A sum of squares for the Ising model in a tilted field on an infinite chain with second-neighbour bonds

Each site has a spin ½ with Pauli matrices X, Y, Z, and a string is a product of these. H is the sum of h over all shifts of the site numbers. Enclose the ground-state energy per site, e₀, for
  (a) h = Z₁Z₂ + Z₁Z₃ − 2X₁ − Z₁
  (b) h = −2Z₁Z₂ − 2Z₁Z₃ − X₁ − Z₁
  (c) h = 3Z₁Z₂ − 3Z₁Z₃ − 3X₁ − Z₁

Bounds are rounded outwards (lower ones down, upper ones up). Unless stated otherwise, percentages come from the rounded numbers as printed.

(a) Giving each term its own lowest eigenvalue, e₀ ≥ −5. The aim is to write the energy as a constant plus squares A†A, whose means cannot be negative. H is unchanged by shifts. Average the ground state over them, and write ≃ between operators that then have equal means. In A†A, two strings with real coefficients leave a cross term only if they commute, and a relative factor i reverses that. Take
  A₁ = 2 − 6Z₃Z₄ − 3X₄ + Z₄ + 6iY₃Z₄ − 3Z₁Z₄
    A₁†A₁ = 95 − 24Z₃Z₄ − 12X₄ + 4Z₄ − 12Z₁Z₄ − 12Z₃ − 72X₃ + 36Z₁Z₃ − 36Y₃Y₄ − 6Z₁ ≃ 95 − 24Z₁Z₂ − 84X₁ − 14Z₁ − 12Z₁Z₄ + 36Z₁Z₃ − 36Y₁Y₂
  A₂ = 4 + 2Z₁Z₃ + 5Z₂Z₃ + 2Z₃Z₄ − 3X₃ − 2Z₃ − 4iY₂Z₃
    A₂†A₂ = 78 + 16Z₁Z₃ + 40Z₂Z₃ + 16Z₃Z₄ − 24X₃ − 16Z₃ + 20Z₁Z₂ + 8Z₁Z₄ − 8Z₁ + 20Z₂Z₄ − 20Z₂ − 40X₂ − 8Z₄ + 24Y₂Y₃ ≃ 78 + 36Z₁Z₃ + 76Z₁Z₂ − 64X₁ − 52Z₁ + 8Z₁Z₄ + 24Y₁Y₂
Let W = 2A₁†A₁ + 3A₂†A₂, and compare it with the energy term by term:
operator | coefficient in W | in 180h
Z₁Z₂ | 2·(−24) + 3·76 = 180 | 180
Z₁Z₃ | 2·36 + 3·36 = 180 | 180
X₁ | 2·(−84) + 3·(−64) = −360 | −360
Z₁ | 2·(−14) + 3·(−52) = −184 | −180
Z₁Z₄ | 2·(−12) + 3·8 = 0 | 0
Y₁Y₂ | 2·(−36) + 3·24 = 0 | 0
1 | 2·95 + 3·78 = 424 | 0
So 180h ≃ W − 424 + 4Z₁. As ⟨W⟩ ≥ 0 and no string's mean exceeds 1 in size, e₀ ≥ (−424 − 4)/180 = −107/45 ≥ −2.3778.

For an upper bound, take the state (unnormalized, with Z = 1 on ↑), repeated every two sites:
  3|↑↑⟩ + 3|↑↓⟩ + 3|↓↑⟩ + 2|↓↓⟩ on sites 2 and 3, with ⟨X₂⟩ = ⟨X₃⟩ = 30/31, ⟨Z₂⟩ = ⟨Z₃⟩ = 5/31, ⟨Z₂Z₃⟩ = −5/31
A term's mean is the product of its parts' means in the blocks. The terms of h and of its shift by 1 give e₀ ≤ [(5/31)·(5/31) + (5/31)·(5/31) − 2·(30/31) − 5/31 − 5/31 + (5/31)·(5/31) − 2·(30/31) − 5/31]/2 = −2055/961 ≤ −2.1383.

Hence −2.3778 ≤ e₀ ≤ −2.1383, a gap of 11% of the trial energy's depth below the spectrum's mean (at 0). A ring of 12 sites gives −2.264 (uncertified). Of the unrounded lower bound's slack in that ring, in shares rounded to add up, the squares in turn hold 47%, 31%, and the leftover terms 22%.

(b) Term by term, e₀ ≥ −6. Average as before. Take
  A₁ = 6Z₁ − 6Z₂ + 2iY₂ − iY₂Z₄
    A₁†A₁ = 77 − 72Z₁Z₂ − 24X₂ + 12X₂Z₄ − 4Z₄ ≃ 77 − 72Z₁Z₂ − 24X₁ + 12X₁Z₃ − 4Z₁
  A₂ = 6 − 6Z₁Z₃ + iY₁ + iZ₁Y₃
    A₂†A₂ = 74 − 72Z₁Z₃ − 12X₁Z₃ − 12X₃ ≃ 74 − 72Z₁Z₃ − 12X₁Z₃ − 12X₁
Let W = A₁†A₁ + A₂†A₂:
operator | in W | in 36h
Z₁Z₂ | −72 | −72
Z₁Z₃ | −72 | −72
X₁ | −24 − 12 = −36 | −36
Z₁ | −4 | −36
X₁Z₃ | 12 − 12 = 0 | 0
1 | 77 + 74 = 151 | 0
So 36h ≃ W − 151 − 32Z₁. Thus e₀ ≥ (−151 − 32)/36 = −61/12 ≥ −5.0834.

For an upper bound, take the state, repeated every two sites:
  |↑↑⟩ on sites 1 and 2, with ⟨X₁⟩ = ⟨X₂⟩ = 0, ⟨Z₁⟩ = ⟨Z₂⟩ = ⟨Z₁Z₂⟩ = 1
The terms of h and of its shift by 1 give e₀ ≤ [−2 − 2 − 1 − 2 − 2 − 1]/2 = −5.

Hence −5.0834 ≤ e₀ ≤ −5, a gap of 1.7% of the trial energy's depth below the spectrum's mean (at 0). A ring of 12 sites gives −5.056. The squares hold 57%, 23%, and the leftover terms 20%.

(c) Term by term, e₀ ≥ −10. Average as before. Take
  A₁ = 6Z₁ − 6Z₃ − 2iY₁ + iY₃
    A₁†A₁ = 77 − 72Z₁Z₃ − 24X₁ − 12X₃ − 4Y₁Y₃ ≃ 77 − 72Z₁Z₃ − 36X₁ − 4Y₁Y₃
  A₂ = 9Z₂Z₃ + 9Z₂Z₄ − 2Z₂ + 2X₄ − iY₁Z₂ − 2iZ₁Y₃ − 6iZ₂Y₃
    A₂†A₂ = 211 + 162Z₃Z₄ − 36Z₃ + 36Z₂Z₃X₄ − 36Z₁Z₂X₃ − 108X₃ − 36Z₄ − 8Z₂X₄ + 12Y₁Y₃ + 24Z₁Z₂ ≃ 211 + 186Z₁Z₂ − 72Z₁ − 108X₁ − 8Z₁X₃ + 12Y₁Y₃
Let W = 3A₁†A₁ + A₂†A₂:
operator | in W | in 72h
Z₁Z₂ | 186 | 216
Z₁Z₃ | 3·(−72) = −216 | −216
X₁ | 3·(−36) − 108 = −216 | −216
Z₁ | −72 | −72
Y₁Y₃ | 3·(−4) + 12 = 0 | 0
Z₁X₃ | −8 | 0
1 | 3·77 + 211 = 442 | 0
So 72h ≃ W − 442 + 30Z₁Z₂ + 8Z₁X₃. Thus e₀ ≥ (−442 − 30 − 8)/72 = −20/3 ≥ −6.6667.

For an upper bound, take these blocks side by side, repeated every two sites:
  |↑⟩ + 7|↓⟩ on site 1, with ⟨X₁⟩ = 7/25, ⟨Z₁⟩ = −24/25
  7|↑⟩ + |↓⟩ on site 2, with ⟨X₂⟩ = 7/25, ⟨Z₂⟩ = 24/25
The terms of h and of its shift by 1 give e₀ ≤ [3·(−24/25)·(24/25) − 3·(−24/25)·(−24/25) − 3·(7/25) + 24/25 + 3·(24/25)·(−24/25) − 3·(24/25)·(24/25) − 3·(7/25) − 24/25]/2 = −6.3696.

Hence −6.6667 ≤ e₀ ≤ −6.3696, a gap of 4.7% of the trial energy's depth below the spectrum's mean (at 0). A ring of 12 sites gives −6.380. The squares hold 8%, 44%, and the leftover terms 48%.